Temple and Schur bounds for Cr₄ as a square with coupled diagonals

All 4 sites are Cr³⁺ (s = 3/2). H = Σ J Sᵢ·Sⱼ over 6 bonds (model values, cm⁻¹):
J = 10 on 1–3, 2–4, 3–4
J = 8 on 1–2, 1–4, 2–3
Bound E(S), the lowest energy of total spin S, and find the ground state's spin.

Bounds are rounded outwards (lower ones down, upper ones up), and the terms of Schur's sum are rounded up. Errors and differences come from the printed numbers.

With S(…) summing spins, H is H₀ = 8 S₁·S₄ + 10 S(1,4)·S₃ + 8 S(1,3,4)·S₂ plus V = 2 S₂·S₄. If S(1,4) and S(1,3,4) have spins a and b, H₀ has Kambe's levels ε = −a(a+1) + b(b+1) + 4 S(S+1) − 63.75. Also 2 S₂·S₄ ≥ −2×(3/2)×(3/2 + 1) = −7.5.

By Weyl, a sector's nth level is at least its nth ε − 7.5; ρ is this bound for n = 2. Its first Kambe state has ⟨H⟩ = η ≥ E, where each bond of V adds J × projection factors × the dot product of the groups it joins. V's squared elements w to other states follow from 6j symbols, and only nonzero ones are listed. Temple gives E ≥ η − Σw/(ρ − η) if η < ρ. The Schur complement gives E ≥ L if L < ρ and Σ w/(ε − 7.5 − L) ≤ η − L.

S = 0, 4 multiplets: (a, b) = (3, 3/2) at ε = −72, (2, 3/2) at −66, (1, 3/2) at −62, (0, 3/2) at −60.
  η = −72 + 2×(4/5)×(−15/4) = −78, and ρ = −73.5.
  To (2, 3/2) at −66: w = 2²×63/80 = 3.15
  Temple: E ≥ −78 − 3.15/4.5 ≥ −78.700.
  Schur: L = −78.616 works, as 3.15/5.116 ≤ 0.6158 ≤ 0.616.

S = 1, 9 multiplets: (a, b) = (3, 3/2) at ε = −64, (2, 1/2) at −61, (3, 5/2) at −59, (2, 3/2) at −58, …
  η = −64 + 2×(4/5)×(−11/4) = −68.4, and ρ = −68.5.
  To (2, 1/2) at −61: w = 2²×7/8 = 3.5
  To (3, 5/2) at −59: w = 2²×9/25 = 1.44
  To (2, 3/2) at −58: w = 2²×847/2000 = 1.694
  To (2, 5/2) at −53: w = 2²×9/1000 = 0.036
  Temple fails, as η ≥ ρ.
  Schur: L = −70.681 works, as 3.5/2.181 + 1.44/4.181 + 1.694/5.181 + 0.036/10.181 ≤ 1.6048 + 0.3445 + 0.327 + 0.0036 = 2.2799 ≤ 2.281.

Diagonalization certifies −78.3624 ≤ E(0) ≤ −78.3623. Errors from that upper end, relative to η − E ≈ −78 + 78.3623 = 0.3623, with Schur and Ritz keeping the lowest Kambe states exactly:
  Weyl: ≥ −79.5 (314%)
  Temple: ≥ −78.700 (93%)
  1 state: ≥ −78.616 (70%), ≤ −78 (100%)
  2 states: ≥ −78.380 (4.9%), ≤ −78.337 (7.0%)
  3 states: ≥ −78.3638 (0.41%), ≤ −78.3605 (0.50%)
Second-order perturbation theory, −78 − 3.15/6 ≈ −78.525, is too low by 45% of η − E.

For other spins Weyl gives E(2) ≥ −55.5 from (3, 3/2), E(3) ≥ −31.5 from (3, 3/2), E(4) ≥ 5.5 from (3, 5/2), and no less for the rest. So S = 0 is lowest, by between −70.681 + 78.3623 = 7.6813 and −68.4 + 78.3624 = 9.9624 cm⁻¹.